Diffusion coefficient of a generalized exclusion process with up to 3 particles a site

Each site of an infinite chain holds 0 to 3 particles. Strings of adjacent sites change at these rates:
10 ⇌ 01: 1 both ways
11 ⇌ 02: 4 both ways
12 ⇌ 03: 1 both ways
20 ⇌ 11: 4 both ways
21 ⇌ 12: 2 both ways
22 ⇌ 13: 2 both ways
30 ⇌ 21: 1 both ways
31 ⇌ 22: 2 both ways
32 ⇌ 23: 1 both ways
In equilibrium the sites are independent, and 0, 1, 2, 3 have probabilities 27/40, 9/40, 3/40, 1/40. Particles are conserved, so there is no gap: if nothing else is conserved, hydrodynamics predicts that a wave of small wave number k relaxes at the rate Dk². Bound the Green–Kubo coefficient D.

Bounds are rounded outwards (lower ones down, upper ones up). Percentages come from the printed bounds, and the one after “at least” is rounded down.

The density is 9/20, and the particle number's variance per site is χ = 219/400. By the Varadhan–Spohn formula, Dχ is the infimum of ΣPc(d + δG)². The sum is over the forward moves, of probability P, rate c and particle displacement d, and δG is the change in any weighted count G of local patterns. G = 0 gives Dχ ≤ (243/1600) + (81/1600)(4) + (27/1600) + (81/1600)(4) + (27/1600)(2) + (9/1600)(2) + (27/1600) + (9/1600)(2) + (3/1600) = 519/800, so D ≤ 173/146.

Upper bounds. Let N count a pattern, with * for any site. Scaling one count optimally removes b²/A, where b = ΣPc·d·δG and A = ΣPc·δG². For G = N(12) − N(21), the flux Pc, in units of 1/1280000, splits by (d, δG) as (1, −1): 181521, (1, 0): 548061, (1, 1): 78435, (1, 2): 22383. The distinct gains from a pattern of up to 2 sites that contains no 0, alone or less its mirror image:
G | b | A | D ≤
N(12) | −729/32000 | 0.1337 | 1.178
N(13) | 243/32000 | 0.03341 | 1.182
N(23) | 81/16000 | 0.01065 | 1.181
N(12) − N(21) | −729/16000 | 0.2730 | 1.172
N(13) − N(31) | 243/16000 | 0.05548 | 1.178
N(23) − N(32) | 81/8000 | 0.02434 | 1.178
Together, N(12) − N(21), N(23) − N(32) and N(13) − N(31) have A = [[0.2730,0.009155,−351/25600], [0.009155,0.02434,−999/64000], [−351/25600,−999/64000,0.05548]] and b = (−729/16000, 81/8000, 243/16000). The weights −A⁻¹b = (0.170, −0.767, −0.447) remove b·A⁻¹b, and give D ≤ 1.145.

Lower bounds. Take other reversible rates a, of either sign, on the same moves, such that forward minus backward rates in a window equal h(window less its last site) − h(window less its first). Then ΣPa·δG = 0 for every G, and Cauchy–Schwarz gives Dχ ≥ (ΣPad)²/Σ(Pa²/c).
With each rule padded to 2 sites, take a = 1 for 10→01, 3 for 11→02, 1 for 12→03, 3 for 20→11, 3 for 21→12, 1 for 30→21, −2 for 32→23, and otherwise 0. Then h = [1] + 3[2] + [3], where brackets test a pattern. So Dχ ≥ (429/800)²/(159/320), and D ≥ 1.057.

Optimizing over all patterns, or all such rates, within a window:
sites | independent choices of a | D ≥ | D ≤ | seconds
2 | 3 | 1.059 | 1.1442 | <0.01
3 | 3 | 1.059 | 1.1407 | 0.2
4 | 24 | 1.1347 | 1.1403 | 1
5 | 78 | 1.1359 | – | 1

So 1.1359 ≤ D ≤ 1.1403, a width of 0.39% of the upper bound. The uncorrelated estimate G = 0 is too high by at least 3.9%. With the same rates at other densities (a on 4 sites, G on 3):
density | bound from G = 0 | D ≥ | D ≤
393/10220 | 1.121 | 1.119 | 1.120
51/410 | 1.236 | 1.227 | 1.228
3/2 | 0.9000 | 0.7753 | 0.7971
51/20 | 0.8562 | 0.8088 | 0.8134